Temple and Schur bounds for Cu₄ as an open chain of 4

All 4 sites are Cu²⁺ (s = 1/2). H = Σ J Sᵢ·Sⱼ over 3 bonds (model values, cm⁻¹):
J = 40 on 1–2, 2–3
J = 30 on 3–4
Bound E(S), the lowest energy of total spin S, and find the ground state's spin.

Bounds are rounded outwards (lower ones down, upper ones up), and the terms of Schur's sum are rounded up. Errors and differences come from the printed numbers.

With S(…) summing spins, H is H₀ = 40 S(1,3)·S₂ plus V = 30 S₃·S₄. If S(1,3) and S(1,2,3) have spins a and b, H₀ has Kambe's levels ε = −20 a(a+1) + 20 b(b+1) − 15. Also 30 S₃·S₄ ≥ −30×(1/2)×(1/2 + 1) = −22.5.

By Weyl, a sector's nth level is at least its nth ε − 22.5; ρ is this bound for n = 2. Its first Kambe state has ⟨H⟩ = η ≥ E, where each bond of V adds J × projection factors × the dot product of the groups it joins. V's squared elements w to other states follow from 6j symbols, and only nonzero ones are listed. Temple gives E ≥ η − Σw/(ρ − η) if η < ρ. The Schur complement gives E ≥ L if L < ρ and Σ w/(ε − 22.5 − L) ≤ η − L.

S = 1, 3 multiplets: (a, b) = (1, 1/2) at ε = −40, (0, 1/2) at 0, (1, 3/2) at 20.
  η = −40 + 30×(2/3)×(1/4) = −35, and ρ = −22.5.
  To (0, 1/2) at 0: w = 30²×1/48 = 18.75
  To (1, 3/2) at 20: w = 30²×1/18 = 50
  Temple: E ≥ −35 − 68.75/12.5 ≥ −40.50.
  Schur: L = −37.66 works, as 18.75/15.16 + 50/35.16 ≤ 1.237 + 1.423 = 2.66 ≤ 2.66.

S = 0, 2 multiplets: (a, b) = (1, 1/2) at ε = −40, (0, 1/2) at 0.
  η = −40 + 30×(2/3)×(−3/4) = −55, and ρ = −22.5.
  To (0, 1/2) at 0: w = 30²×3/16 = 168.75
  Temple: E ≥ −55 − 168.75/32.5 ≥ −60.20.
  Schur: L = −59.56 works, as 168.75/37.06 ≤ 4.554 ≤ 4.56.

Diagonalization certifies −37.274 ≤ E(1) ≤ −37.273. Errors from that upper end, relative to η − E ≈ −35 + 37.273 = 2.273, with Schur and Ritz keeping the lowest Kambe states exactly:
  Weyl: ≥ −62.5 (1110%)
  Temple: ≥ −40.50 (142%)
  1 state: ≥ −37.66 (17%), ≤ −35 (100%)
  2 states: ≥ −37.79 (23%), ≤ −35.52 (77%)
Schur's bound holds at every size, but need not rise with it.

For other spins Weyl gives E(2) ≥ −2.5 from (1, 3/2). So S = 0 is lowest, by between −37.274 + 55 = 17.726 and −37.273 + 59.56 = 22.287 cm⁻¹.